A moment hierarchy for spins 1 on a ring of 24 with second-neighbour bonds

All 24 sites have spin s = 1. H = Σ J Sᵢ·Sⱼ over 48 bonds:
J = 3 on the path 1–2–…–24, 1–24
J = 1 on 1–3, 1–23, 2–4, 2–24, 3–5, 4–6, 5–7, 6–8, 7–9, 8–10, 9–11, 10–12, 11–13, 12–14, 13–15, 14–16, 15–17, 16–18, 17–19, 18–20, 19–21, 20–22, 21–23, 22–24
It has 2.8×10¹¹ states and 48 site symmetries. Enclose its ground-state energy E₀.

Bounds are rounded outwards (lower ones down, upper ones up), and μ is rounded up. Gaps and percentages come from the printed bounds.

Luttinger–Tisza. The matrix J has det(x − J) = (x + 4)³(x + 2)²(x − 2)²(x − 8)(x² − 2x − 26)²(x² − 18)²(x⁴ − 42x² − 108x − 18)². Its lowest eigenvalue is about −4.2426 (2-fold), so J + μ ⪰ 0 for μ = 4.243. Then H + ½Σ μSᵢ² is a sum of squares, and E₀ ≥ −½Σ μ s(s+1) = −½(24×4.243×2) ≥ −101.832. With s² instead, unentangled states have ⟨H⟩ ≥ −50.916.

Or split H into solvable pieces and their symmetry images, and add up the minima. S(A) sums the spins on the sites A:
  0.5 S₁·S(2,24) ≥ −0.5×1×(2 + 1) = −1.5 [24 images]
  0.5 S(1,2,3)² ≥ 0 [24 images]
Pairs in several pieces get their full J: 2×1 + 2×0.5 = 3 on 1–2 (and pairs equivalent by symmetry). Subtract the squares' s(s+1) terms, 36×2 = 72. So E₀ ≥ −24×1.5 − 72 = −108.

Singlets on 1–2, 3–4, 5–6, 7–8, 9–10, 11–12, 13–14, 15–16, 17–18, 19–20, 21–22, 23–24 give E₀ ≤ −12×6 = −72.

Matrix-product states of spin 0 keeping 10, 30 and 100 multiplets (3 s) certify E₀ ≤ −85.657, −85.662 and −85.662. From below, minimize ⟨H⟩ over moments that obey ⟨O†O⟩ ≥ 0 for O in a growing span of operators, and two commutator conditions that any ground state meets. Quadratics are Sᵢ·Sⱼ, Sᵢ×Sⱼ and the symmetric traceless tensors SᵢᵃSⱼᵇ (also with i = j). Gaps are relative to the best trial energy, −85.662:
  the identity and the 24 spins, which is Luttinger–Tisza with the best μ (12 moments, <0.1 s): E₀ ≥ −101.824, gap 19%
  + quadratics on the 48 bonds (142 moments, 0.2 s): E₀ ≥ −87.729, gap 2.4%
  + quadratics on 96 pairs within distance 2 (355 moments, 0.5 s): E₀ ≥ −86.430, gap 0.90%
  + quadratics on all 276 pairs (918 moments, 5 s): E₀ ≥ −86.096, gap 0.51%
  + ⟨[H, Sᵢ·Sⱼ×Sₖ]⟩ = 0 (918 moments, 5 s): E₀ ≥ −86.084, gap 0.49%
  + ⟨[O†, [H, O]]⟩ ≥ 0 (918 moments, 16 s): E₀ ≥ −86.032, gap 0.43%
  + Sᵢ(Sⱼ·Sₖ) and Sᵢ·Sⱼ×Sₖ on connected sites (2726 moments, 39 s): E₀ ≥ −85.695, gap 0.039%
So −3.5707 ≤ E₀/24 ≤ −3.5692. Entanglement gains at least −50.916 + 85.662 = 34.746, and the enclosure's width, 0.033, is 0.095% of that.

The quadratics gain 15.728 in reaching −86.096. That bound falls to −86.845 (5% of the gain lost) without Sᵢ·Sⱼ, falls to −93.568 (48% of the gain lost) without Sᵢ×Sⱼ and falls to −86.134 (under 1% of the gain lost) without the tensors.

Uncertified mean ⟨Sᵢ·Sⱼ⟩ in the last relaxation (trial state in brackets), for 216 of the 276 pairs:
  distance 1: −1.345 (−1.344) on 24 pairs like 1–2, 0.463 (0.462) on 24 pairs like 1–3
  distance 2: −0.135 (−0.136) on 24 pairs like 1–4, 0.007 (0.012) on 24 pairs like 1–5
  distance 3: 0.025 (0.014) on 24 pairs like 1–6, −0.028 (−0.015) on 24 pairs like 1–7
  distance 4: 0.021 (0.009) on 24 pairs like 1–8
  distance 5: 0.008 (0.001) on 24 pairs like 1–10
  distance 6: 0.002 (−0.0002) on 24 pairs like 1–12
The pieces' gap of 26% arises as the trial state's unrounded correlations give 0.5 S₁·S(2,24) ≈ −1.34 against −1.5 and 0.5 S(1,2,3)² ≈ 0.77 against 0.

With ⟨H⟩ at most the trial energy, quadratics and commutators certify that in any ground state ⟨Sᵢ·Sⱼ⟩, averaged over the 24 pairs like 1–3, is in [0.346, 0.576], out of [−2, 1]. Likewise S(S+1) ≤ 1.5, so the total spin is 0.